Diffusion coefficient of an exclusion process whose hops depend on four neighbours

Each site of an infinite chain is empty (0) or holds a particle (1). Strings of adjacent sites change at these rates:
001000 ⇌ 000100: 1 both ways
001001 ⇌ 000101: 5 both ways
001010 ⇌ 000110: 2 both ways
001011 ⇌ 000111: 1 both ways
011000 ⇌ 010100: 2 both ways
011001 ⇌ 010101: 1 both ways
011010 ⇌ 010110: 3 both ways
011011 ⇌ 010111: 3 both ways
101000 ⇌ 100100: 5 both ways
101001 ⇌ 100101: 1 both ways
101010 ⇌ 100110: 1 both ways
111000 ⇌ 110100: 1 both ways
111010 ⇌ 110110: 3 both ways
111011 ⇌ 110111: 1 both ways
In equilibrium the sites are independent, and 0, 1 have probabilities 1/4, 3/4. Particles are conserved, so there is no gap: if nothing else is conserved, hydrodynamics predicts that a wave of small wave number k relaxes at the rate Dk². Bound the Green–Kubo coefficient D.

Bounds are rounded outwards (lower ones down, upper ones up). Percentages come from the printed bounds, and the one after “at least” is rounded down.

The density is 3/4, and the particle number's variance per site is χ = 3/16. By the Varadhan–Spohn formula, Dχ is the infimum of ΣPc(d + δG)². The sum is over the forward moves, of probability P, rate c and particle displacement d, and δG is the change in any weighted count G of local patterns. G = 0 gives Dχ ≤ (3/4096) + (9/4096)(5) + (9/4096)(2) + (27/4096) + (9/4096)(2) + (27/4096) + (27/4096)(3) + (81/4096)(3) + (9/4096)(5) + (27/4096) + (27/4096) + (27/4096) + (81/4096)(3) + (243/4096) = 537/2048, so D ≤ 179/128.

Upper bounds. Let N count a pattern, with * for any site. Scaling one count optimally removes b²/A, where b = ΣPc·d·δG and A = ΣPc·δG². For G = N(1*11) − N(11*1), the flux Pc, in units of 1/32768, splits by (d, δG) as (1, −1): 729, (1, 0): 5784, (1, 1): 1917, (1, 2): 162. The distinct gains from a pattern of up to 5 sites that contains no 0, alone or less its mirror image:
G | b | A | D ≤
N(1*11) | 189/8192 | 0.08981 | 1.367
N(1**11) | −27/32768 | 0.2113 | 1.399
N(1*111) | 243/16384 | 0.1329 | 1.390
N(1*11) − N(11*1) | 189/4096 | 0.1005 | 1.286
N(1**11) − N(11**1) | −27/16384 | 0.07941 | 1.399
N(1*111) − N(111*1) | 243/8192 | 0.05902 | 1.319
Together, N(1*11) − N(11*1) and N(1*111) − N(111*1) have A = [[1647/16384,5427/131072], [5427/131072,15471/262144]] and b = (189/4096, 243/8192). The weights −A⁻¹b = (−0.354, −0.254) remove b·A⁻¹b, and give D ≤ 1.272.

Lower bounds. Take other reversible rates a, of either sign, on the same moves, such that forward minus backward rates in a window equal h(window less its last site) − h(window less its first). Then ΣPa·δG = 0 for every G, and Cauchy–Schwarz gives Dχ ≥ (ΣPad)²/Σ(Pa²/c).
With each rule padded to 6 sites, take a = 9 for 001000→000100, 4 for 001001→000101, 8 for 001010→000110, 5 for 001011→000111, 8 for 011000→010100, 3 for 011001→010101, 9 for 011010→010110, 6 for 011011→010111, 4 for 101000→100100, −1 for 101001→100101, 3 for 101010→100110, 5 for 111000→110100, 6 for 111010→110110, 3 for 111011→110111. Then h = 9[**1**] − 5[**1*1] − [**11*] + 2[**111] + 5[*1**1] − 4[*1*1*] − 2[*1*11] − [*11**] + 2[*111*] + 5[1**1*] − 5[1*1**] − 2[11*1*] + 2[111**], where brackets test a pattern. So Dχ ≥ (81/128)²/(18999/10240), and D ≥ 1.151.

Optimizing over all patterns, or all such rates, within a window:
sites | independent choices of a | D ≥ | D ≤ | seconds
2 | – | – | 1.399 | <0.01
3 | – | – | 1.399 | <0.01
4 | – | – | 1.286 | <0.01
5 | – | – | 1.271 | 0.01
6 | 3 | 1.151 | 1.247 | 0.04
7 | – | – | 1.245 | 0.2
8 | 6 | 1.192 | 1.243 | 0.8
10 | 21 | 1.220 | – | 1

So 1.220 ≤ D ≤ 1.243, a width of 1.9% of the upper bound. The uncorrelated estimate G = 0 is too high by at least 12%. With the same rates at other densities (a on 8 sites, G on 7):
density | bound from G = 0 | D ≥ | D ≤
1/4 | 2.149 | 1.508 | 1.835
1/2 | 1.875 | 1.305 | 1.520
9/10 | 1.171 | 1.131 | 1.139
27/28 | 1.067 | 1.061 | 1.063